Temple and Schur bounds for Cu₅ as an edge-capped square

All 5 sites are Cu²⁺ (s = 1/2). H = Σ J Sᵢ·Sⱼ over 6 bonds (model values, cm⁻¹):
J = 35 on 2–3
J = 30 on 1–2, 1–4
J = 25 on 3–4
J = 10 on 1–5, 2–5
Bound E(S), the lowest energy of total spin S, and find the ground state's spin.

Bounds are rounded outwards (lower ones down, upper ones up), and the terms of Schur's sum are rounded up. Errors and differences come from the printed numbers.

With S(…) summing spins, H is H₀ = 30 S(1,3)·S(2,4) plus V = 10 S₁·S₅ + 5 S₂·S₃ + 10 S₂·S₅ − 5 S₃·S₄. If S(1,3), S(2,4) and S(1,2,3,4) have spins a, b and c, H₀ has Kambe's levels ε = −15 a(a+1) − 15 b(b+1) + 15 c(c+1). Piece by piece,
  10 S₅·S(1,2) ≥ −10×(1/2)×(1 + 1) = −10
  5 S₂·S₃ ≥ −5×(1/2)×(1/2 + 1) = −3.75
  −5 S₃·S₄ ≥ −5×(1/2)×(1/2) = −1.25
So V ≥ −10 − 3.75 − 1.25 = −15.

By Weyl, a sector's nth level is at least its nth ε − 15; ρ is this bound for n = 2. Its first Kambe state has ⟨H⟩ = η ≥ E, where each bond of V adds J × projection factors × the dot product of the groups it joins. V's squared elements w to other states follow from 6j symbols, and only nonzero ones are listed. Temple gives E ≥ η − Σw/(ρ − η) if η < ρ. The Schur complement gives E ≥ L if L < ρ and Σ w/(ε − 15 − L) ≤ η − L.

S = 1/2, 5 multiplets: (a, b, c) = (1, 1, 0) at ε = −60, (1, 1, 1) at −30, (0, 0, 0) at 0, (0, 1, 1) at 0, …
  η = −60 + 0 + 5×(1/2)×(1/2)×(−2) + 0 − 5×(1/2)×(1/2)×(−2) = −60, and ρ = −45.
  To (0, 0, 0) at 0: w = (5 + 5)²×3/16 = 18.75
  To (0, 1, 1) at 0: w = 10²×1/16 = 6.25
  To (1, 0, 1) at 0: w = 10²×1/16 = 6.25
  Temple: E ≥ −60 − 31.25/15 ≥ −62.084.
  Schur: L = −60.685 works, as 18.75/45.685 + 6.25/45.685 + 6.25/45.685 ≤ 0.4105 + 0.1369 + 0.1369 = 0.6843 ≤ 0.685.

S = 3/2, 4 multiplets: (a, b, c) = (1, 1, 1) at ε = −30, (0, 1, 1) at 0, (1, 0, 1) at 0, (1, 1, 2) at 30.
  η = −30 + 10×(1/4)×(1/2) + 5×(1/2)×(1/2)×(−1) + 10×(1/4)×(1/2) − 5×(1/2)×(1/2)×(−1) = −27.5, and ρ = −15.
  To (0, 1, 1) at 0: w = (10 − 2×5 + 2×5)²×1/32 = 3.125
  To (1, 0, 1) at 0: w = (2×5 + 10 + 2×5)²×1/32 = 28.125
  Temple: E ≥ −27.5 − 31.25/12.5 ≥ −30.000.
  Schur: L = −29.636 works, as 3.125/14.636 + 28.125/14.636 ≤ 0.2136 + 1.9217 = 2.1353 ≤ 2.136.

Diagonalization certifies −60.6115 ≤ E(1/2) ≤ −60.6114. Errors from that upper end, relative to η − E ≈ −60 + 60.6114 = 0.6114, with Schur and Ritz keeping the lowest Kambe states exactly:
  Weyl: ≥ −75 (2353%)
  Temple: ≥ −62.084 (241%)
  1 state: ≥ −60.685 (12%), ≤ −60 (100%)
  2 states: ≥ −60.686 (12%), ≤ −60.000 (100%)
Schur's bound holds at every size, but need not rise with it.
Second-order perturbation theory, −60 − 18.75/60 − 6.25/60 − 6.25/60 ≈ −60.521, is too high by 15% of η − E.

For other spins Weyl gives E(5/2) ≥ 15 from (1, 1, 2). So S = 1/2 is lowest, by between −29.636 + 60.6114 = 30.9754 and −27.5 + 60.6115 = 33.1115 cm⁻¹.